Consistent marginals for a spin-(1, ½, 1, ½) Heisenberg strip with four sites, two triangles and two pentagons per cell

Each cell n ∈ ℤ has spins aₙ, bₙ, cₙ and dₙ of lengths 1, ½, 1 and ½ (ħ = 1), and

H = Σₙ [aₙ·bₙ + aₙ·cₙ + aₙ·dₙ + bₙ·cₙ + bₙ·aₙ₊₁ + cₙ·dₙ + dₙ·bₙ₊₁].

Bound the ground-state energy per cell, e, by requiring a cluster's density matrix to look translation invariant.

Gaps and percentages come from the printed, rounded numbers.

On the consecutive sites d₁, a₂, b₂, c₂, d₂, a₃ (written d₁…a₃), sharing each term equally among its copies gives

K = a₂·b₂ + a₂·c₂ + a₂·d₂ + b₂·c₂ + b₂·a₃ + c₂·d₂ + d₁·b₂,

whose translates add up to H. The lowest sectors of K begin at −3.25 for total spin ½ (13 multiplets), −3.66723 for 3/2 (17) and −2.713 for 5/2 (12). So e ≥ −3.6673 (bounds are verified and rounded outwards). Averaged over translations, the true state has the same reduced density matrix (marginal) on d₁a₂ and d₂a₃, and minimizing ⟨K⟩ under that condition raises the bound to −3.5886. To see what matters, each row below requires one more operator to have the same mean on all its copies in the cluster. Each was picked for its gain and simplicity, from up to 13 tried at that step.

operator | copies' means in the previous optimal density matrix | e ≥ | part of the full gain so far
dₙ·aₙ₊₁ | 0.20, −0.32 | −3.5886 | 100%

The multipliers of these conditions add terms that cancel between translates. Rounded, they give the certificate

K′ = a₂·b₂ + a₂·c₂ + a₂·d₂ + b₂·c₂ + b₂·a₃ + c₂·d₂ + d₁·b₂ + 0.25 d₁·a₂ − 0.25 d₂·a₃.

The lowest sectors of K′ begin at −3.308 for total spin ½, −3.5888 for 3/2 and −2.526 for 5/2. So e ≥ −3.5888. The last row's −3.5886 uses the multipliers before rounding, in a separate certificate.

On d₁…b₃, equal shares give −3.906, and equal marginals on d₁a₂b₂ and d₂a₃b₃ give −3.515.

operator | copies' means in the previous optimal density matrix | e ≥ | part of the full gain so far
aₙ·bₙ | 0.21, −0.90 | −3.531 | 96%
dₙ·aₙ₊₁ | 0.06, −0.22 | −3.520 | 99%

Rounded, the multipliers of these conditions give

K″ = 0.9 a₂·b₂ + 0.1 a₃·b₃ + a₂·c₂ + a₂·d₂ + b₂·c₂ + b₂·a₃ + c₂·d₂ + 0.5 d₁·b₂ + 0.5 d₂·b₃ + 0.05 d₁·a₂ − 0.05 d₂·a₃.

The lowest sectors of K″ begin at −3.313 for total spin 0, −3.5292 for 1 and −3.513 for 2. So e ≥ −3.530. The last row's −3.520 uses the multipliers before rounding, and the full −3.515 uses all the conditions, in separate certificates.

Matrix-product states of bond dimension χ give e ≤ −2.698 (χ = 2), −3.150 (χ = 4), −3.248 (χ = 8), −3.284 (χ = 16) and −3.290 (χ = 32). The best product state found has −2.127, so the correlation energy is about 1.163. The table's three lower bounds impose no condition, equal means for the terms of H, and equal marginals. The gap from the third to −3.290 is given relative to the correlation energy.

best cluster tried of each length | states | no condition | terms of H | marginals | gap | time
d₁…a₃ | 216 | −3.6673 | −3.6673 | −3.5886 | 26% | 0.1 s
d₁…b₃ | 432 | −3.906 | −3.531 | −3.515 | 19% | 0.06 s
d₁…c₃ | 1296 | −3.738 | −3.529 | −3.425 | 12% | 0.2 s
a₁…a₃ | 3888 | −3.482 | −3.430 | −3.362 | 6.2% | 2 s

Hence −3.362 ≤ e ≤ −3.290. The lower bound comes from the marginals on a₁…a₃, by a separate certificate that is not printed. On a₁…a₃, operators outside H close 49% of the gap left at −3.430.

uncertified mean | optimum on 6 spins | on 9 | trial state
aₙ·bₙ | −0.101 | −0.051 | −0.220
aₙ·cₙ | −1.053 | −1.212 | −0.976
aₙ·dₙ | −0.817 | −0.535 | −0.626
bₙ·cₙ | −0.467 | −0.472 | −0.564
bₙ·aₙ₊₁ | −0.697 | −0.642 | −0.495
cₙ·dₙ | −0.111 | −0.145 | −0.254
dₙ·bₙ₊₁ | −0.342 | −0.304 | −0.155
dₙ·aₙ₊₁ | −0.096 | −0.092 | −0.121

The optimum has entropy 2.00 bits on d₁…a₃ but 2.57 on d₁a₂, a drop that no translation-invariant state can have. On a₁…a₃ the drop is 0.86 bits.